Sums of squares for the gap of a qubit chain with a deformed cluster state

On an infinite chain with the states |0⟩, |1⟩, Ω has amplitudes ⋯A(s₁)A(s₂)⋯, where
A(0) = [[0,0], [1,1]]
A(1) = [[1,−1/4], [0,0]]
In H = Σhᵢ, each h projects 3 adjacent sites on the kernel of their density matrix in Ω. Bound the bulk gap Δ.

All bounds are rounded outwards (lower ones down, upper ones up). The percentage after “at least” comes from the printed bounds, and is rounded down.

The entries of A(s₁)A(s₂)A(s₃) give the 3-site states that occur in Ω:
(1,1): −(1/4)|100⟩ − (1/4)|101⟩ − (1/4)|110⟩ + |111⟩
(1,2): −(1/4)|100⟩ + (1/16)|101⟩ − (1/4)|110⟩ − (1/4)|111⟩
(2,1): |000⟩ + |001⟩ − (1/4)|010⟩ + |011⟩
(2,2): |000⟩ − (1/4)|001⟩ − (1/4)|010⟩ − (1/4)|011⟩
They span 4 of 8 dimensions. Products of length 2 span all 2×2 matrices and 3 sites have exactly 4 zero-energy states. So on any longer stretch those differ only by their end indices, and Ω is the infinite chain's only one. The range of h, split into the parts P that it does not mix, is the orthogonal complement, spanned by these orthogonal vectors (squared norms in brackets):
P₁: φ₁ = |000⟩ + 4|010⟩ (17)
P₂: φ₂ = |001⟩ − |011⟩ (2)
P₃: φ₃ = |100⟩ − |110⟩ (2)
P₄: φ₄ = 4|101⟩ + |111⟩ (17)

The transfer map E(X) = ΣA(s)XA(s)ᵀ is [[16,−4,−4,1], [0,0,0,0], [0,0,0,0], [16,16,16,16]]/16 on X₁₁,X₁₂,X₂₁,X₂₂. From x²(4x − 3)(4x − 5) = 0 its top eigenvalue is λ = 5/4, with left eigenvector L = diag(4, 1) and right R = diag(1, 4). The next in modulus is 3/4, so the correlation length is 1.96.

Upper bound. Superpose, with phases zˣ = e^(ikx), the states in which site x has B in place of A, where B(0) = e₂₂, B(1) = −e₁₁ in matrix units eᵢⱼ. A term of H feels only the copies with B under it, and each φ contributes:
φ | N = ⟨φ|BAA + zABA + z²AAB⟩ | tr(N†LNR)/‖φ‖²
φ₁ | (1+z)e₂₁ + (1+z)e₂₂ | 10/17 + (10/17) cos k
φ₂ | (1+z)e₂₁ + (−1/4−(1/4)z)e₂₂ | 5/4 + (5/4) cos k
φ₃ | (−1/4−(1/4)z)e₁₁ + (−1/4−(1/4)z)e₁₂ | 5/4 + (5/4) cos k
φ₄ | (−1−z)e₁₁ + (1/4+(1/4)z)e₁₂ | 10/17 + (10/17) cos k
The sum 125/34 + (125/34) cos k, over λ³tr(LR) = 125/8, is the energy per site: 8/17 at k = 0. Copies 0,1,2,3 sites apart overlap by 4/5, 16/25, 48/125, 144/625, and the Fourier sum of all overlaps is the squared norm per site, 4. So Δ ≤ 2/17. The single mode Σₓe^(ikx)(Oₓ − ⟨O⟩)Ω with O = |0⟩⟨0| and k = 0 gives 2/17. Optimizing B on 1, 2, 3, 4, 5, 6 sites (4, 8, 16, 32, 64, 128 parameters, 0.09 s) gives Δ ≤ 2/17, 2/17, 2/17, 2/17, 2/17, 2/17 at k = 0.

A short certificate, checked exactly, is M = (1/2){h₁,h₂} + (1/2){h₂,h₃} + {h₁,h₃} + (15/68)h₁ + (15/34)h₂ + (15/68)h₃ ≥ 0, with h² = h. The anticommutators have total weight 1 at each distance up to 2, as in H², and farther terms commute and have products ≥ 0. So the translates of M add up to at most H² − (2/17)H, and Δ ≥ 2/17.

Lower bounds. Let εₘ be the least nonzero level of m consecutive terms with open ends. Terms more than 2 apart commute, so their products are ≥ 0, and ‖h‖ ≤ 1. Squaring the block and adding its translates, as Knabe did, then gives Δ ≥ (mεₘ − 2²)/(m − 2), which no length below makes positive. More flexibly, a semidefinite program makes Σᵢⱼhᵢhⱼ/(m − |i − j|) − γΣhᵢ/m + Y⊗1 − 1⊗Y ≥ 0 on the block, where Y acts on the excited states of m − 1 terms, within each class of strings that they connect. Over all translates Y cancels and only distant products are missing, so H² ≥ γH and Δ ≥ γ.
m | largest matrix | εₘ ≥ | unknowns in Y | γ | seconds
3 | 8 | 0.3760 | 24 | 0.117647 | 0.02
4 | 16 | 0.2861 | – | not run | <0.01
5 | 32 | 0.2358 | – | not run | <0.01
6 | 64 | 0.2050 | – | not run | 0.01
7 | 128 | 0.1848 | – | not run | 0.03
8 | 256 | 0.1708 | – | not run | 0.2

What mattered at m = 3. Each version of that inequality is limited by a worst block state (uncertified), whose products at distance 0, 1, … add up to about the best γ, in units of its energy. With Y = 0 it has 25, 50, 25% of its energy on successive terms (averaged over degenerate states), whereas Y forces equal shares.
version | % of its energy in the leading parts of h | products by distance | γ
Y = 0 | P₂: 33, P₃: 33, P₁: 17, P₄: 17 | 1.0000, −0.9359, ≈0 | 0.0641
full | P₂: 33, P₃: 33, P₁: 17, P₄: 17 | 1.000, −0.882, ≈0 | 0.117647
The best trial state puts 16, 34, 34, 16% of its energy in P₁, P₂, P₃, P₄.

So Δ = 2/17 exactly. The level ε₈ exceeds Δ by at least 45%. A ring of 14 sites has gap 0.118 (uncertified), but these bounds are for the infinite chain.